Which occupied and virtual blocks of T1 and T2 matter: the valence electrons of beryllium dihydride with its H2–Be–H3 angle at 115°

Beryllium dihydride (BeH₂, SMILES [BeH2]), with its H2–Be–H3 angle set to 115°. Bond lengths in Å: Be–H2, Be–H3 1.28. We keep 4 electrons in 6 localized RHF/def2-SVP orbitals, and freeze the other 2. Filled in the mean field: 1 = σ(Be–H2), 2 = σ(Be–H3). Empty: 3 = sp(Be), 4 = p(Be), 5 = σ*(Be–H2), 6 = σ*(Be–H3).

H = Σ h_pq E_pq + ½ Σ (pq|rs)(E_pq E_rs − δ_qr E_ps), where E_pq = a_p†a_q + b_p†b_q, and a and b annihilate up and down electrons. Our bounds are for this finite model, defined by these rounded integrals, with h_pq = h_qp, (pq|rs) = (qp|rs) = (rs|pq) and all others zero. Repulsion integrals under 12 were replaced by their mean field. All energies are in millihartree.
h11 = −1560, h22 = −1560, h33 = −1109, h44 = −1139, h55 = −878, h66 = −878, h12 = −49, h13 = 60, h15 = 55, h16 = −30, h23 = 60, h25 = −30, h26 = 55, h35 = −41, h36 = −41, h56 = −34
(11|11) = 568, (11|22) = 268, (11|33) = 311, (11|44) = 327, (11|55) = 511, (11|66) = 285, (22|22) = 568, (22|33) = 311, (22|44) = 327, (22|55) = 285, (22|66) = 511, (33|33) = 393, (33|44) = 329, (33|55) = 316, (33|66) = 316, (44|44) = 365, (44|55) = 326, (44|66) = 326, (55|55) = 497, (55|66) = 295, (66|66) = 497
(13|13) = 23, (14|14) = 27, (15|15) = 121, (16|16) = 12, (23|23) = 23, (24|24) = 27, (25|25) = 12, (26|26) = 121, (34|34) = 24, (35|35) = 25, (36|36) = 25, (45|45) = 29, (46|46) = 29, (56|56) = 14
(11|13) = −18, (11|15) = −109, (11|16) = −13, (11|23) = −21, (11|25) = 22, (11|26) = 27, (11|35) = 15, (11|36) = −38, (11|56) = 13, (22|13) = −21, (22|15) = 27, (22|16) = 22, (22|23) = −18, (22|25) = −13, (22|26) = −109, (22|35) = −38, (22|36) = 15, (22|56) = 13, (33|13) = 17, (33|15) = 32, (33|23) = 17, (33|26) = 32, (33|56) = −16, (44|15) = 28, (44|26) = 28, (55|15) = −106, (55|23) = −13, (55|25) = 16, (55|26) = 25, (55|35) = 13, (55|36) = −25, (66|13) = −13, (66|15) = 25, (66|16) = 16, (66|26) = −106, (66|35) = −25, (66|36) = 13
(13|15) = 16, (13|16) = −13, (13|35) = 19, (13|56) = −12, (14|24) = 14, (14|45) = 25, (14|46) = 16, (16|35) = −12, (23|25) = −13, (23|26) = 16, (23|36) = 19, (23|56) = −12, (24|45) = 16, (24|46) = 25, (25|36) = −12, (45|46) = 17

We want the energy E of the lowest singlet to within 0.07, using only some blocks of the three-index conditions. A block takes each factor from one class of the mean field's orbitals: occupied (o), {1,2}; virtual (v), {3,4,5,6}. The variational 2-RDM (two-electron reduced density matrix) lower bound, or bootstrap, is a semidefinite program. Its unknowns are the one- and two-body moments (expectation values), and it minimizes ⟨H⟩ under conditions that the true state meets. The moments that it finds, the minimizer, need not be those of any state. They can be taken real, and averaged over spin rotations and the changes of orbitals' signs that leave H unchanged. We start with the sum rules ⟨N⟩ = 4, ⟨E_pq N⟩ = 4⟨E_pq⟩ and ⟨S²⟩ = 0, and with ⟨O†O⟩ ≥ 0 for every O that removes two electrons (the P condition), adds two (Q) or moves one (G). At each step we try further conditions, shortlist them, and from that list keep the cheapest that meets the target, or else the cheapest that gains at least half as much as the best. A new block can be a matrix of its own, or share one with other blocks, which adds the entries between them. If it joins the last matrix that we kept, we count only the rise in cost.

For orbital 1, say, α1 = a1†a1, β1 = b1†b1, α1′ = 1 − α1, n1 = E11, m1 = 2 − n1, S1 is its spin, and z1 and d1 project on zero and double occupation. A configuration lists the number of electrons in each orbital. The upper bound comes from a trial state, here the lowest singlet eigenvector, at −4060.460. Its main configurations, with their weights rounded down, are 220000 97.3%, 020020 0.84%, 200002 0.84%, 021010 0.18%, 201001 0.18%, 110200 0.10%. Numbers are computed in floating point unless they are called proved. Proved bounds are rounded outwards. Unproved energies and gains can be off by 1 in their last digit, as we round them so that they add up. Working uses the printed numbers, an expectation value given without working uses the unrounded moments, and a 0 may be a small number rounded.

Step 1. P, Q and G give −4061.797, which leaves a gap of 1.337. We show a few of the moments, rounded, in units of 10⁻⁴. We mostly pick ones that differ a lot from the trial state's, or that a test below depends on.
moment | meaning | trial state | minimizer
d6 | σ*(Be–H3) doubly occupied | 86 | 91
m1m2 | holes in σ(Be–H2) times holes in σ(Be–H3) | 19 | 211
m1n6 | holes in σ(Be–H2) times electrons in σ*(Be–H3) | 9 | 111
m2n4 | holes in σ(Be–H3) times electrons in p(Be) | 49 | 127
n4n6 | electrons in p(Be) times electrons in σ*(Be–H3) | 1 | 60
E51² | a pair from σ(Be–H2) to σ*(Be–H2) | −1831 | −1876
E62² | a pair from σ(Be–H3) to σ*(Be–H3) | −1831 | −1876
Against the trial state, the minimizer changes the terms of H that move no electrons by +2.66. Among the others, it saves most on moving a pair from σ(Be–H2) to σ*(Be–H2) (−0.55), then a pair from σ(Be–H3) to σ*(Be–H3) (−0.55), then an electron from σ(Be–H2) to σ(Be–H3) (−0.40).
With K = n3 + n4 + n5 + n6 electrons excited, ⟨K(K − 1)⟩/⟨K⟩ would be 1 for double excitations alone. It is 1.00 in the trial state and 1.59 in the minimizer, whose excitations come in larger bunches.

To find the numbered tests, we scan thousands of simple three-index inequalities at the minimizer, and pick a few that it breaks, favouring short ones with a large estimated gain.

Erdahl's T2 condition is ⟨O†O + OO†⟩ ≥ 0 for any sum O of products of a creator followed by two annihilators. The three-body terms cancel.
(1) This tests the amplitude for moving an electron from sp(Be) to σ*(Be–H3) with the T2 operators u = b6†b4a6, v = a4†a3a6 and w = b6†a3b4, writing (u,v) for ⟨u†v + vu†⟩.
(u,u) = ⟨β4α6β6′ + β4′α6′β6⟩ = ⟨½ n6 − d6 − ⅔ S4·S6⟩ = ½(200) − 91 − ⅔(1) ≈ 8.3
(v,v) = ⟨α3α4′α6 + α3′α4α6′⟩ = ⟨½ n4 − ¼ n3n4 + ¼ n3n6 − ¼ n4n6 − ⅓ S3·S4 + ⅓ S3·S6 − ⅓ S4·S6⟩ = ½(65) − ¼(4) + ¼(37) − ¼(60) − ⅓(0) + ⅓(−14) − ⅓(1) = 20.75
(w,w) = ⟨α3β4β6′ + α3′β4′β6⟩ = ⟨½ n6 + ¼ n3n4 − ¼ n3n6 − ¼ n4n6 − ⅓ S3·S4 + ⅓ S3·S6 − ⅓ S4·S6⟩ = ½(200) + ¼(4) − ¼(37) − ¼(60) − ⅓(0) + ⅓(−14) − ⅓(1) ≈ 72
(u,v) = ⟨a3†b6†b4a4⟩ = ⟨½ E34E64⟩ = ½(4) = 2
(u,w) = ⟨−a6†a3β4 + a6†a3β6⟩ = ⟨½ E63n6 − ⅓ E63n4 − ⅙ E43E64⟩ = ½(51) − ⅓(−10) − ⅙(6) ≈ 27.8
(v,w) = ⟨a6†b6†b4a4⟩ = ⟨½ E64²⟩ = ½(51) = 25.5
For O = 2u + v − w, (O,O) = 4(8.3) + 20.75 + 72 + 4(2) − 4(27.8) − 2(25.5) = −28.25, which is impossible. The trial state gives 14.1.

(2) This tests the amplitude for moving a pair from σ(Be–H3) to σ*(Be–H3) with the T2 operators u = E62a4, v = E32a4 and w = E26a4.
(u,u) = ⟨n4 − ½ m2n4 + ½ m2n6 − ½ n4n6 − 2 S2·S6⟩ = 65 − ½(127) + ½(398) − ½(60) − 2(0) = 170.5
(v,v) = ⟨n4 + ½ m2n3 − ½ m2n4 − ½ n3n4 − 2 S2·S3⟩ = 65 + ½(137) − ½(127) − ½(4) − 2(−12) = 92
(w,w) = ⟨2 − m2 − n4 − n6 + ½ m2n4 + ½ m2n6 + ½ n4n6 − 2 S2·S6⟩ = 20000 − 298 − 65 − 200 + ½(127) + ½(398) + ½(60) − 2(0) = 19729.5
(u,v) = ⟨−½ E63n4 + E62E23⟩ = −½(−10) + 77 = 82
(u,w) = ⟨E62²⟩ = −1876
(v,w) = ⟨E32E62⟩ = −553
For O = 12u − 4v + w, (O,O) = 144(170.5) + 16(92) + 19729.5 − 96(82) + 24(−1876) − 8(−553) = −2718.5, which is impossible. The trial state gives 4922.

T1 is like T2, but for products of three annihilators.
A condition's cost is its number of Lagrange multipliers: one for an equation or inequality, and r(r + 1)/2 for each spin block with r rows, which makes 2034 for P, Q and G. Its least eigenvalue is that of its matrix at the current minimizer, in the moments' units, with a row for each distinct product of operators. Its gain is the rise in the bound when we add it and solve again.
condition | cost | least eigenvalue | gain
T1 on ooo | 3 | 9784 | 0.000
T1 on oov | 146 | 14 | 0.000
T1 on ovv | 606 | 6.9 | 0.000
T1 on vvv | 220 | 9741 | 0.000
T2 on o†oo | 39 | 2.8 | 0.000
T2 on o†ov | 664 | −7.2 | 0.060
T2 on o†vv | 606 | 9736 | 0.000
T2 on v†oo | 146 | 9743 | 0.000
T2 on v†ov | 2608 | −5.2 | 0.096
T2 on v†vv | 2380 | −8.8 | 0.165
We keep T2 on v†vv, and the gap falls to 1.172.

Step 2.
moment | meaning | trial state | minimizer
m1m2 | holes in σ(Be–H2) times holes in σ(Be–H3) | 19 | 220
m1n6 | holes in σ(Be–H2) times electrons in σ*(Be–H3) | 9 | 109
n4n6 | electrons in p(Be) times electrons in σ*(Be–H3) | 1 | 54
E51² | a pair from σ(Be–H2) to σ*(Be–H2) | −1831 | −1868
E41E42 | electrons from σ(Be–H2) to p(Be) and from σ(Be–H3) to p(Be) | −443 | −570
⟨K(K − 1)⟩/⟨K⟩ is 1.63, against 1.00 in the trial state.

(3) This tests the amplitude for moving a pair from σ(Be–H3) to σ*(Be–H3) with the T2 operators u = E46a6, v = E12a4 and w = E42a2.
(u,u) = ⟨½ n4 + d6 − ½ n4n6⟩ = ½(67) + 90 − ½(54) = 96.5
(v,v) = ⟨m2 − ½ m1m2 + ½ m1n4 − ½ m2n4 − 2 S1·S2⟩ = 295 − ½(220) + ½(131) − ½(131) − 2(−12) = 209
(w,w) = ⟨1 − m2 − ½ n4 + z2 + ½ m2n4⟩ = 10000 − 295 − ½(67) + 132 + ½(131) = 9869
(u,v) = 0
(u,w) = ⟨½ E62²⟩ = ½(−1868) = −934
(v,w) = ⟨−E41E42⟩ = 570
For O = 18u − 5v + 2w, (O,O) = 324(96.5) + 25(209) + 4(9869) − 180(0) + 72(−934) − 20(570) = −2681, which is impossible. The trial state gives 6740.

From here on we list a block on its own only if its least eigenvalue is negative, and among the six lowest for single blocks. We try only a few shared matrices: up to five that add a block to the last matrix that we kept and, from step 3, up to two that pair new blocks of the other type, T1 or T2. Where there are more to choose from, we compare their least eigenvalues, and favour low ones. We solve with 14 conditions, and list 7.
condition | cost | least eigenvalue | gain
T2 on o†ov | 664 | −6.9 | 0.053
T2 on v†ov | 2608 | −2.1 | 0.020
T2 on v†vv and o†oo in one matrix | 599 | 0 | 0.000
T2 on v†vv and o†ov in one matrix | 3096 | −8.0 | 0.161
T2 on v†vv and o†vv in one matrix | 2942 | −1.8 | 0.042
T2 on v†vv and v†oo in one matrix | 1266 | −8.5 | 0.124
T2 on v†vv and v†ov in one matrix | 7472 | −4.5 | 0.192
We keep T2 on v†vv and v†oo in one matrix, and the gap falls to 1.048.

Step 3. The unit is now 10⁻⁵.
moment | meaning | trial state | minimizer
d4 | p(Be) doubly occupied | 239 | 332
m1m2 | holes in σ(Be–H2) times holes in σ(Be–H3) | 193 | 1498
m1n6 | holes in σ(Be–H2) times electrons in σ*(Be–H3) | 94 | 729
E51² | a pair from σ(Be–H2) to σ*(Be–H2) | −18306 | −18624
E42E54 | electrons from σ(Be–H3) to p(Be) and from p(Be) to σ*(Be–H2) | −19 | −113
⟨K(K − 1)⟩/⟨K⟩ is 1.39, against 1.00 in the trial state.

(4) This tests the amplitude for moving an electron from σ(Be–H3) to σ*(Be–H2) with the T2 operators u = b4†a4b5, v = α4a2 and w = β4a2.
(u,u) = ⟨α4β4′β5 + α4′β4β5′⟩ = ⟨½ n4 − d4 − ⅔ S4·S5⟩ = ½(679) − 332 − ⅔(1) ≈ 6.8
(v,v) = ⟨α2α4 + α2′α4⟩ = ⟨½ n4⟩ = ½(679) = 339.5
(w,w) = ⟨α2β4 + α2′β4⟩ = ⟨½ n4⟩ = ½(679) = 339.5
(u,v) = ⟨a4†b5†b4a2⟩ = ⟨⅙ E52n4 + ⅓ E42E54⟩ = ⅙(119) + ⅓(−113) ≈ −17.8
(u,w) = ⟨−a4†b5†b4a2⟩ = ⟨−⅙ E52n4 − ⅓ E42E54⟩ = −⅙(119) − ⅓(−113) ≈ 17.8
(v,w) = ⟨α4β4⟩ = ⟨d4⟩ = 332
For O = u + v − w, (O,O) = 6.8 + 339.5 + 339.5 + 2(−17.8) − 2(17.8) − 2(332) ≈ −49, which is impossible. The trial state gives 0.

We solve with 14 conditions, and list 8.
condition | cost | least eigenvalue | gain
T2 on o†ov | 664 | −5.7 | 0.002
T2 on v†ov | 2608 | −11 | 0.007
T2 on v†vv, v†oo and o†oo in one matrix | 735 | −31 | 0.019
T2 on v†vv, v†oo and o†ov in one matrix | 3672 | −135 | 0.316
T2 on v†vv, v†oo and o†vv in one matrix | 3502 | −22 | 0.073
T2 on v†vv, v†oo and v†ov in one matrix | 8624 | −50 | 0.370
T1 on oov and ovv in one matrix | 1312 | 33 | 0.000
T1 on ovv and vvv in one matrix | 1514 | 46 | 0.000
The last addition has cut the gain of T2 on o†ov from 0.053 to 0.002. We keep T2 on v†vv, v†oo and o†ov in one matrix, and the gap falls to 0.732.

Step 4.
moment | meaning | trial state | minimizer
d4 | p(Be) doubly occupied | 239 | 314
m1m2 | holes in σ(Be–H2) times holes in σ(Be–H3) | 193 | 778
m1n6 | holes in σ(Be–H2) times electrons in σ*(Be–H3) | 94 | 370
E51 | an electron from σ(Be–H2) to σ*(Be–H2) | 752 | 742
E42E54 | electrons from σ(Be–H3) to p(Be) and from p(Be) to σ*(Be–H2) | −19 | −89
Against the trial state, the minimizer changes the terms of H that move no electrons by +1.99. Among the others, it saves most on moving an electron from σ(Be–H2) to σ*(Be–H2) (−0.27), then an electron from σ(Be–H3) to σ*(Be–H3) (−0.27), then two electrons from σ(Be–H2) and σ(Be–H3) to p(Be) (−0.18).
⟨K(K − 1)⟩/⟨K⟩ is 1.16, against 1.00 in the trial state.

(5) This tests the amplitude for moving an electron from σ(Be–H3) to σ*(Be–H2) with the T2 operators u = b4†a2a4, v = b4†a4a5 and w = b4†a4a6.
(u,u) = ⟨α2α4β4′ + α2′α4′β4⟩ = ⟨½ n4 − d4 + ⅔ S2·S4⟩ = ½(638) − 314 + ⅔(−6) = 1
(v,v) = ⟨α4β4′α5 + α4′β4α5′⟩ = ⟨½ n4 − d4 + ⅔ S4·S5⟩ = ½(638) − 314 + ⅔(1) ≈ 5.7
(w,w) = ⟨α4β4′α6 + α4′β4α6′⟩ = ⟨½ n4 − d4 + ⅔ S4·S6⟩ = ½(638) − 314 + ⅔(1) ≈ 5.7
(u,v) = ⟨−a5†a2α4 + a5†a2β4⟩ = ⟨⅙ E52n4 + ⅓ E42E54⟩ = ⅙(102) + ⅓(−89) ≈ −12.7
(u,w) = ⟨−a6†a2α4 + a6†a2β4⟩ = ⟨⅙ E62n4 + ⅓ E42E64⟩ = ⅙(−32) + ⅓(6) ≈ −3.3
(v,w) = ⟨a6†a5α4 − a6†a5β4⟩ = ⟨−⅙ E65n4 − ⅓ E45E64⟩ = −⅙(53) − ⅓(−27) ≈ 0.2
For O = 4u + 3v + w, (O,O) = 16(1) + 9(5.7) + 5.7 + 24(−12.7) + 8(−3.3) + 6(0.2) = −257, which is impossible. The trial state gives 0.

We solve with 12 conditions, and list 6.
condition | cost | least eigenvalue | gain
T2 on v†ov | 2608 | −7.4 | 0.002
T2 on v†vv, v†oo, o†ov and o†oo in one matrix | 1023 | −48 | 0.214
T2 on v†vv, v†oo, o†ov and o†vv in one matrix | 4718 | −14 | 0.059
T2 on v†vv, v†oo, o†ov and v†ov in one matrix | 11184 | −69 | 0.536
T1 on oov and vvv in one matrix | 702 | −57 | 0.120
T1 on oov and ovv in one matrix | 1312 | 7.3 | 0.000
We keep T2 on v†vv, v†oo, o†ov and v†ov in one matrix, and the gap falls to 0.196.

Step 5.
moment | meaning | trial state | minimizer
n4 | electrons in p(Be) | 479 | 532
m1m2 | holes in σ(Be–H2) times holes in σ(Be–H3) | 193 | 343
S1·S2 | spin correlation of σ(Be–H2) and σ(Be–H3) | −87 | −108
E41² | a pair from σ(Be–H2) to p(Be) | −5051 | −5344
E42² | a pair from σ(Be–H3) to p(Be) | −5051 | −5344

We solve with 10 conditions, and list 4.
condition | cost | least eigenvalue | gain
T2 on v†vv, v†oo, o†ov, v†ov and o†oo in one matrix | 1599 | −2.9 | 0.045
T2 on v†vv, v†oo, o†ov, v†ov and o†vv in one matrix | 7150 | −9.0 | 0.072
T1 on oov and vvv in one matrix | 702 | −22 | 0.040
T1 on oov and ovv in one matrix | 1312 | 11 | 0.000
We keep T1 on oov and vvv in one matrix, and the gap falls to 0.156.

Step 6.
moment | meaning | trial state | minimizer
n3 | electrons in sp(Be) | 933 | 983
m1m2 | holes in σ(Be–H2) times holes in σ(Be–H3) | 193 | 331
m1n6 | holes in σ(Be–H2) times electrons in σ*(Be–H3) | 94 | 148
E51 | an electron from σ(Be–H2) to σ*(Be–H2) | 752 | 843
E41E42 | electrons from σ(Be–H2) to p(Be) and from σ(Be–H3) to p(Be) | −4433 | −4631

We solve with 7 conditions, and list 3.
condition | cost | least eigenvalue | gain
T1 on oov, vvv and ooo in one matrix | 75 | −0.42 | 0.001
T1 on oov, vvv and ovv in one matrix | 1854 | −7.3 | 0.027
T2 on o†oo and o†vv in one matrix | 925 | 12 | 0.000
We keep T1 on oov, vvv and ovv in one matrix, and the gap falls to 0.129.

In one more step we solve with 5 conditions, but the one that we would keep narrows the gap by only 2%. We stop without it.

T2′ extends T2 by letting each of its two squares add its own single annihilators, on any of the same orbitals, to O.
These six additions cost 21058, and fall short of the target. Leaving out each matrix in turn would lose 0.600 and 0.067. For comparison, P, Q and G would leave 0.707 with all of T1 at a cost of 2695, or 0.021 with all of T2′ at a cost of 30201.

For the conditions that we kept, the Lagrange multipliers write H as a constant plus terms with nonnegative expectation values (a sum-of-squares certificate, too long to print). Rounding them and the trial state, checking in exact arithmetic and rounding the result outwards proves −4060.589 ≤ E ≤ −4060.459.
Evaluating the certificate in the trial state shows where the remaining gap is, rounded so as to add up: 0.008 in P, 0.015 in G, 0.094 in T2 on v†vv, v†oo, o†ov and v†ov in one matrix and 0.012 in T1 on oov, vvv and ovv in one matrix. The other condition has under 0.001.